Critical couplings of the finite-range well r(1 − r⁴)² in four dimensions, from Birman–Schwinger traces

In the continuum in four dimensions, H = −∇² − g v(r) (ħ = 1, mass ½), with v(r) = r(1 − r⁴)² for r < 1 and v = 0 beyond. Bound states with ℓ = 0 appear at couplings g₁ < g₂ < …. Bound the first two from the sums Tₙ = Σⱼ gⱼ⁻ⁿ, then repeat for ℓ = 1 and for ℓ = 2.

Bounds are rounded outwards (lower ones down, upper ones up). Percentages come from the printed numbers.

At zero energy the radial function is f, with f″ + 3f′/r = −g v f and f(0) = 1. It joins 1/r² at r = 1 when the Jost function D(g) = f(1) + f′(1)/2 vanishes. In f = Σ(−g)ⁿfₙ, with f₀ = 1, the step from v fₙ to fₙ₊₁ turns r^p into r^(p+2)/((p + 2)(p + 4)). With D = Σ(−g)ⁿdₙ, so that dₙ₊₁ = ∫₀¹ r v fₙ dr/2:

v f₀ = r − 2r⁵ + r⁹
f₁ = r³/15 − 2r⁷/63 + r¹¹/143
d₁ = 1/6 − 1/7 + 1/22 = 16/231 ≈ 0.06926407
v f₁ = r⁴/15 − 52r⁸/315 + 6178r¹²/45045 − 412r¹⁶/9009 + r²⁰/143
f₂ = r⁶/720 − 13r¹⁰/9450 + 3089r¹⁴/5045040 − 103r¹⁸/810810 + r²²/75504
d₂ = 1/180 − 13/1575 + 3089/630630 − 103/81081 + 1/6292 = 169888/156080925 ≈ 0.001088461
d₃ ≈ 7.402933×10⁻⁶, d₄ ≈ 2.798548×10⁻⁸, d₅ ≈ 6.725788×10⁻¹¹

Decimals are shown rounded, and later steps use unrounded values. D is the determinant Π(1 − g/gⱼ) of a positive kernel, so T₁ = d₁, T₂ = d₁T₁ − 2d₂, and so on by Newton's identities:

T₂ = 256/53361 − 339776/156080925 = 5312/2027025 ≈ 0.002620589
T₃ = 84992/468242775 − 2718208/36054693675 + 657934313/29624939969625 = 213739/1665538875 ≈ 0.0001283302
T₄ ≈ 8.8886745×10⁻⁶ − 2.8524092×10⁻⁶ + 5.127572×10⁻⁷ − 1.119419×10⁻⁷ ≈ 6.437081×10⁻⁶
T₅ ≈ 3.239739×10⁻⁷

Positivity means Tₙ^(−1/n) < g₁ < Tₙ₋₁/Tₙ. By Bonferroni's inequalities, the first zero of D cut off at order n is a lower bound for odd n and an upper one for even n. A validated node count gives 19.856761 < g₁ < 19.856762, and brackets give each printed bound's relative error, from the middle of that interval.

n | Tₙ^(−1/n) | Tₙ₋₁/Tₙ | zero at order n
1 | 14.4 (27%) | none | 14.4 (27%)
2 | 19.53 (1.6%) | 26.5 (33%) | 22.2 (12%)
3 | 19.825 (0.16%) | 20.43 (2.9%) | 19.73 (0.64%)
4 | 19.8530 (0.019%) | 19.937 (0.40%) | 19.8627 (0.030%)
5 | 19.85628 (0.0024%) | 19.870 (0.067%) | 19.85656 (0.0010%)

Four traces also define a 2×2 Ritz problem, (T₁ − gT₂)(T₃ − gT₄) = (T₂ − gT₃)², or g² − 273.6924g + 5049.249 = 0. Its roots G₁ ≈ 19.895 and G₂ ≈ 253.80 give g₁ ≤ 19.895, 2.1 times closer than T₃/T₄, and g₂ ≤ 254. Taking G₂⁻⁴ ≈ 2.41×10⁻¹⁰ out of T₄ raises that trace's bound from 19.85307 to g₁ ≥ 19.85325, which removes 4.9% of its error. Taking G₁⁻² ≈ 0.0025265 out of T₂ gives g₂ ≥ 103, which is 15% below the node count's g₂ ≈ 121.06.

For ℓ = 1, the divisor is (p + 2)(p + 6) and D = f(1) + f′(1)/4:
v f₀ = r − 2r⁵ + r⁹
f₁ = r³/21 − 2r⁷/77 + r¹¹/165
d₁ = 1/12 − 1/14 + 1/44 = 8/231 ≈ 0.03463203
v f₁ = r⁴/21 − 4r⁸/33 + 122r¹²/1155 − 4r¹⁶/105 + r²⁰/165
f₂ = r⁶/1260 − r¹⁰/1155 + 61r¹⁴/145530 − r¹⁸/10395 + r²²/94380
d₂ = 1/504 − 1/330 + 61/32340 − 1/1890 + 1/14520 = 304/800415 ≈ 0.0003798030
d₃ ≈ 2.028431×10⁻⁶, d₄ ≈ 6.395659×10⁻⁹
T₂ = 64/53361 − 608/800415 = 32/72765 ≈ 0.0004397719
T₃ = 256/16808715 − 2432/184895865 + 4006144/658331999325 ≈ 8.162139×10⁻⁶
T₄ ≈ 2.826715×10⁻⁷ − 1.670267×10⁻⁷ + 7.024871×10⁻⁸ − 2.558264×10⁻⁸ ≈ 1.603109×10⁻⁷
Then g² − 505.8150g + 23010.04 = 0, so 49.977 ≤ g₁ ≤ 50.55 and, from T₂, 143 ≤ g₂ ≤ 456.

For ℓ = 2, the divisor is (p + 2)(p + 8) and D = f(1) + f′(1)/6:
v f₀ = r − 2r⁵ + r⁹
f₁ = r³/27 − 2r⁷/91 + r¹¹/187
d₁ = 1/18 − 1/21 + 1/66 = 16/693 ≈ 0.02308802
v f₁ = r⁴/27 − 236r⁸/2457 + 39670r¹²/459459 − 556r¹⁶/17017 + r²⁰/187
f₂ = r⁶/1944 − 59r¹⁰/98280 + 3967r¹⁴/12864852 − 139r¹⁸/1837836 + r²²/115192
d₂ = 1/972 − 59/36855 + 19835/19297278 − 139/459459 + 1/24684 = 308512/1592025435 ≈ 0.0001937858
d₃ ≈ 8.491559×10⁻⁷, d₄ ≈ 2.289879×10⁻⁹
T₂ = 256/480249 − 617024/1592025435 = 3008/20675655 ≈ 0.0001454851
T₃ ≈ 3.3589636×10⁻⁶ − 4.4741321×10⁻⁶ + 2.5474677×10⁻⁶ ≈ 1.432299×10⁻⁶
T₄ ≈ 3.306896×10⁻⁸ − 2.819296×10⁻⁸ + 1.960533×10⁻⁸ − 9.159517×10⁻⁹ ≈ 1.532181×10⁻⁸
Then g² − 818.4683g + 67015.98 = 0, so 89.88 ≤ g₁ ≤ 92.3 and, from T₂, 188 ≤ g₂ ≤ 727.

In these two cases node counts give g₁ ≈ 50.051 and 90.277, and g₂ ≈ 181.86 and 252.20, so g₂/g₁ goes from 6.10 to 3.63 and 2.79. Bargmann's 1/T₁ now falls short of g₁ by 42% and 52%, and T₂^(−1/2) by 4.7% and 8.2%. Since 92.3 < 103, the first ℓ = 2 level binds before the second ℓ = 0 level.